The curvature of the energy in N for the Bose–Hubbard model on the complete bipartite graph of 2 + 3 sites

The bonds ⟨ij⟩ are 1–3, 1–4, 1–5, 2–3, 2–4, 2–5. N bosons have H = −Σ t(bᵢ†bⱼ + bⱼ†bᵢ) + Σ U nᵢ(nᵢ − 1)/2. With E(N) the lowest eigenvalue, is G = E(N + 1) + E(N − 1) − 2E(N) positive?
  (a) N = 2; t = 1; U = −2
  (b) N = 2; t = 3; U = −1

Bounds are rounded outwards (lower ones down, upper ones up). Percentages come from the rounded numbers as printed.

(a) Take N = 1. Use the symmetric wavefunction ψ of the N positions, labelled by the sites' occupations. A hop from a site with n bosons then carries a factor n. No off-diagonal element is positive, so by Perron–Frobenius some ground state is nonnegative and has every symmetry. Up to the site permutations (3 4 5), (1 2) and (3 4), the amplitudes (with their weights) are ψ₁ on 10000 (2), ψ₂ on 00100 (3). The weight w counts the configurations that share an amplitude, times N!/Π nᵢ!. H is symmetric for the squared norm Σ wψ², and ⟨H⟩ = Σ wψ(Hψ)/Σ wψ². On the amplitudes, H acts as
  (Hψ)₁ = −3ψ₂
  (Hψ)₂ = −2ψ₁
For any positive ψ, the lowest level is a weighted average of the entry-by-entry ratios Hψ/ψ, as the overlap of ψ with that nonnegative ground state shows. So the least ratio is a lower bound (Barta), while ⟨H⟩ is an upper bound. ψ = (38, 31) gives Hψ = (−93, −76), with ratios of about −2.45, −2.45. The least gives E(1) ≥ −76/31 ≥ −2.4517, and ⟨H⟩ = (−7068 − 7068)/(2888 + 2883) ≤ −2.4494.

Take N = 2. The amplitudes (with their weights) are ψ₁ on 20000 (2), ψ₂ on 11000 (2), ψ₃ on 10100 (12), ψ₄ on 00200 (3), ψ₅ on 00110 (6). Now
  (Hψ)₁ = −2ψ₁ − 6ψ₃
  (Hψ)₂ = −6ψ₃
  (Hψ)₃ = −ψ₁ − ψ₂ − ψ₄ − 2ψ₅
  (Hψ)₄ = −4ψ₃ − 2ψ₄
  (Hψ)₅ = −4ψ₃
ψ = (33, 21, 19, 22, 14) gives Hψ = (−180, −114, −104, −120, −76), with ratios of about −5.45, −5.43, −5.47, −5.45, −5.43. The least gives E(2) ≥ −104/19 ≥ −5.4737, and ⟨H⟩ = (−11880 − 4788 − 23712 − 7920 − 6384)/(2178 + 882 + 4332 + 1452 + 1176) = −4557/835 ≤ −5.4574.

Take N = 3. The amplitudes (with their weights) are ψ₁ on 30000 (2), ψ₂ on 21000 (6), ψ₃ on 20100 (18), ψ₄ on 11100 (18), ψ₅ on 10200 (18), ψ₆ on 10110 (36), ψ₇ on 00300 (3), ψ₈ on 00210 (18), ψ₉ on 00111 (6). Now
  (Hψ)₁ = −6ψ₁ − 9ψ₃
  (Hψ)₂ = −2ψ₂ − 3ψ₃ − 6ψ₄
  (Hψ)₃ = −ψ₁ − ψ₂ − 2ψ₃ − 2ψ₅ − 4ψ₆
  (Hψ)₄ = −2ψ₂ − 2ψ₅ − 4ψ₆
  (Hψ)₅ = −2ψ₃ − 2ψ₄ − 2ψ₅ − ψ₇ − 2ψ₈
  (Hψ)₆ = −2ψ₃ − 2ψ₄ − 2ψ₈ − ψ₉
  (Hψ)₇ = −6ψ₅ − 6ψ₇
  (Hψ)₈ = −2ψ₅ − 4ψ₆ − 2ψ₈
  (Hψ)₉ = −6ψ₆
ψ = (38, 14, 14, 9, 11, 7, 20, 7, 5) gives Hψ = (−354, −124, −130, −78, −102, −65, −186, −64, −42), with ratios of about −9.32, −8.86, −9.29, −8.67, −9.27, −9.29, −9.3, −9.14, −8.4. The least gives E(3) ≥ −177/19 ≥ −9.3158, and ⟨H⟩ = (−26904 − 10416 − 32760 − 12636 − 20196 − 16380 − 11160 − 8064 − 1260)/(2888 + 1176 + 3528 + 1458 + 2178 + 1764 + 1200 + 882 + 150) ≤ −9.1812.

Hence G ≥ −9.3158 − 2.4517 − 2·(−5.4574) = −0.8527 and G ≤ −9.1812 − 2.4494 − 2·(−5.4737) = −0.6832, a range of 23% of the uncertified numerical value −0.725. So G < 0, and N = 2 minimizes E − μN at no chemical potential μ.

(b) Take N = 1. Up to the site permutations (3 4 5), (1 2) and (3 4), the amplitudes (with their weights) are ψ₁ on 10000 (2), ψ₂ on 00100 (3). Now
  (Hψ)₁ = −9ψ₂
  (Hψ)₂ = −6ψ₁
ψ = (38, 31) gives Hψ = (−279, −228), with ratios of about −7.34, −7.35. The least gives E(1) ≥ −228/31 ≥ −7.3549, and ⟨H⟩ = (−21204 − 21204)/(2888 + 2883) ≤ −7.3484.

Take N = 2. The amplitudes (with their weights) are ψ₁ on 20000 (2), ψ₂ on 11000 (2), ψ₃ on 10100 (12), ψ₄ on 00200 (3), ψ₅ on 00110 (6). Now
  (Hψ)₁ = −ψ₁ − 18ψ₃
  (Hψ)₂ = −18ψ₃
  (Hψ)₃ = −3ψ₁ − 3ψ₂ − 3ψ₄ − 6ψ₅
  (Hψ)₄ = −12ψ₃ − ψ₄
  (Hψ)₅ = −12ψ₃
ψ = (13, 12, 10, 9, 8) gives Hψ = (−193, −180, −150, −129, −120), with ratios of about −14.85, −15, −15, −14.33, −15. The least gives E(2) ≥ −15, and ⟨H⟩ = (−5018 − 4320 − 18000 − 3483 − 5760)/(338 + 288 + 1200 + 243 + 384) ≤ −14.9127.

Take N = 3. The amplitudes (with their weights) are ψ₁ on 30000 (2), ψ₂ on 21000 (6), ψ₃ on 20100 (18), ψ₄ on 11100 (18), ψ₅ on 10200 (18), ψ₆ on 10110 (36), ψ₇ on 00300 (3), ψ₈ on 00210 (18), ψ₉ on 00111 (6). Now
  (Hψ)₁ = −3ψ₁ − 27ψ₃
  (Hψ)₂ = −ψ₂ − 9ψ₃ − 18ψ₄
  (Hψ)₃ = −3ψ₁ − 3ψ₂ − ψ₃ − 6ψ₅ − 12ψ₆
  (Hψ)₄ = −6ψ₂ − 6ψ₅ − 12ψ₆
  (Hψ)₅ = −6ψ₃ − 6ψ₄ − ψ₅ − 3ψ₇ − 6ψ₈
  (Hψ)₆ = −6ψ₃ − 6ψ₄ − 6ψ₈ − 3ψ₉
  (Hψ)₇ = −18ψ₅ − 3ψ₇
  (Hψ)₈ = −6ψ₅ − 12ψ₆ − ψ₈
  (Hψ)₉ = −18ψ₆
ψ = (40, 35, 29, 27, 24, 22, 22, 19, 18) gives Hψ = (−903, −782, −662, −618, −540, −504, −498, −427, −396), with ratios of about −22.575, −22.34, −22.83, −22.89, −22.5, −22.91, −22.64, −22.47, −22. The least gives E(3) ≥ −252/11 ≥ −22.9091, and ⟨H⟩ = (−72240 − 164220 − 345564 − 300348 − 233280 − 399168 − 32868 − 146034 − 42768)/(3200 + 7350 + 15138 + 13122 + 10368 + 17424 + 1452 + 6498 + 1944) ≤ −22.7004.

Hence G ≥ −22.9091 − 7.3549 − 2·(−14.9127) = −0.4386 and G ≤ −22.7004 − 7.3484 − 2·(−15) = −0.0488, a range of 177% of the numerical value −0.220. So G < 0, and N = 2 minimizes E − μN at no chemical potential μ.